Bounds on the width of the lowest band of a planar rotor in the potential 6 cos φ − 6 cos 3φ

A planar rotor has H = (n − g)² + V in units of its rotational constant, with V = 6 cos φ − 6 cos 3φ and n = −i d/dφ on functions of period 2π. A flux of g quanta threads its ring. V has local minima of −9.24 at φ ≈ ±2.19; a local minimum of 0 at φ = 0; a local maximum of 0 at φ = π; local maxima of 9.24 at φ ≈ ±0.955. Bound the width of the lowest band, Δ, which is the ground energy at g = ½ minus that at g = 0.

Bounds, including derived ones, are rounded outwards (lower ones down, upper ones up). The relative width of Δ's interval comes from the printed numbers.

Gauging g away makes ψ periodic at g = 0 and antiperiodic at g = ½. Let E₀ be the lowest periodic level, and E₊ and E₋ the lowest even and odd antiperiodic ones, so that Δ = min(E₊, E₋) − E₀. In z = cos φ, V = −24z³ + 24z. Each of these states has the sign of a known function G, so μₜ = ∫zᵗ Gψ dφ are moments of a positive measure (Handy and Bessis). Write (H − E)Gh = GR, with primes for d/dz. Then ∫GRψ = 0 for h = zᵗ is their recursion, and their Hankel minors are nonnegative.
For E₀, with G = 1 and μ₀ = 1:
  R = (z² − 1)h″ + zh′ + (−24z³ + 24z − E)h
  −24μₜ₊₃ + 24μₜ₊₁ + [t² − E]μₜ − t(t − 1)μₜ₋₂ = 0
  μ₃ = (−E + 24μ₁)/24
  μ₄ = (μ₁ − Eμ₁ + 24μ₂)/24
  μ₅ = (−2 − E + 24μ₁ + 4μ₂ − Eμ₂)/24
  μ₂μ₄ − μ₃² = (−E² + 48Eμ₁ − 576μ₁² + 24μ₁μ₂ − 24Eμ₁μ₂ + 576μ₂²)/576 ≥ 0
For E₊, with G = cos(φ/2) and μ₀ = 1:
  R = (z² − 1)h″ + (2z − 1)h′ + (−24z³ + 24z + 0.25 − E)h
  −24μₜ₊₃ + 24μₜ₊₁ + [0.25(2t + 1)² − E]μₜ − tμₜ₋₁ − t(t − 1)μₜ₋₂ = 0
  μ₃ = (1 − 4E + 96μ₁)/96
  μ₄ = (−4 + 9μ₁ − 4Eμ₁ + 96μ₂)/96
  μ₅ = (−7 − 4E + 88μ₁ + 25μ₂ − 4Eμ₂)/96
  μ₂μ₄ − μ₃² = (−1 + 8E − 16E² − 192μ₁ + 768Eμ₁ − 384μ₂ − 9216μ₁² + 864μ₁μ₂ − 384Eμ₁μ₂ + 9216μ₂²)/9216 ≥ 0
For E₋, with G = sin(φ/2) and μ₀ = 1:
  R = (z² − 1)h″ + (2z + 1)h′ + (−24z³ + 24z + 0.25 − E)h
  −24μₜ₊₃ + 24μₜ₊₁ + [0.25(2t + 1)² − E]μₜ + tμₜ₋₁ − t(t − 1)μₜ₋₂ = 0
  μ₃ = (1 − 4E + 96μ₁)/96
  μ₄ = (4 + 9μ₁ − 4Eμ₁ + 96μ₂)/96
  μ₅ = (−7 − 4E + 104μ₁ + 25μ₂ − 4Eμ₂)/96
  μ₂μ₄ − μ₃² = (−1 + 8E − 16E² − 192μ₁ + 768Eμ₁ + 384μ₂ − 9216μ₁² + 864μ₁μ₂ − 384Eμ₁μ₂ + 9216μ₂²)/9216 ≥ 0

An h with R > 0 contradicts this, and so excludes E. For G = 1 and E = −4.86,
  h = z⁷ − 2z⁶ − 2z⁵ + 5.5z⁴ − 1.4z³ − 3.07z² + 3.34z − 1.074
  h′ = 7z⁶ − 12z⁵ − 10z⁴ + 22z³ − 4.2z² − 6.14z + 3.34
  h″ = 42z⁵ − 60z⁴ − 40z³ + 66z² − 8.4z − 6.14
  R = −24z¹⁰ + 48z⁹ + 72z⁸ − 126.14z⁷ − 96.12z⁶ + 103.96z⁵ + 60.97z⁴ − 27.308z³ − 13.0402z² + 2.1964z + 0.92036
R is positive for −1 < z < 1, with minimum 0.0091 at z ≈ −0.340. Here h changes sign at z ≈ 0.586. Kept only where h < 0, so that hR < 0, the test function is a trial state of energy below E, so E₀ < −4.86.
For G = sin(φ/2) and E = −5.7,
  h = −z⁵ − z⁴ + 4z³ + 2z² − 1.8z + 1.11
  h′ = −5z⁴ − 4z³ + 12z² + 4z − 1.8
  h″ = −20z³ − 12z² + 24z + 4
  R = 24z⁸ + 24z⁷ − 120z⁶ − 107.95z⁵ + 108.25z⁴ + 109.16z³ + 4.7z² − 7.67z + 0.8045
R is positive for −1 < z < 1, with minimum 0.074 at z ≈ −0.593. As h > 0 too, the local energy E + R/h exceeds E, and E₋ > −5.7 (Barta).
The table has the best bounds found as more moments are used, each with an exactly checked h. Diagonalization guides the search for E.

moments up to | E₀ | E₊ | E₋ | Δ | seconds
z⁴ | [−9.0, 7.7] | [−7.8, 9.4] | [−9.0, 1.0] | ≤ 10 | 0.1
z⁶ | [−6.1, 0.1] | [−6.0, 3.3] | [−5.9, −2.6] | ≤ 3.5 | 0.1
z⁸ | [−5.7, −4.1] | [−4.78, −3.97] | [−5.5, −4.55] | ≤ 1.15 | 0.1
z¹⁰ | [−5.03, −4.89] | [−4.37, −4.25] | [−5.03, −4.88] | ≤ 0.15 | 0.2
z¹² | [−4.973, −4.951] | [−4.321, −4.295] | [−4.9648, −4.9592] | ≤ 0.0138 | 0.2
z¹⁶ | [−4.962456, −4.962386] | [−4.30947, −4.30934] | [−4.962377, −4.962293] | [0.000009, 0.000163] | 0.3
z²⁰ | [−4.96242102, −4.96242026] | [−4.30940118, −4.309401081] | [−4.96233680, −4.96233643] | [0.00008346, 0.00008459] | 0.4
z²⁴ | [−4.9624206390, −4.9624206376] | [−4.3094011265, −4.3094011257] | [−4.9623366078, −4.9623366074] | [0.0000840298, 0.0000840316] | 0.7

The last interval for Δ has a width of 2.1×10⁻⁵ times its midpoint. At g = ½ the ground state is odd about φ = 0 in this gauge, and the first excitation energy lies in [0.6529354809, 0.6529354821].

The same method gives Δ as the moment of inertia is scaled, with V and the unit of energy kept. The factors 2 and 3 were not tried, as diagonalization gives too small a Δ there.

factor | Δ
0.5 | [0.003719888, 0.003719948]
1 | [0.0000840298, 0.0000840316]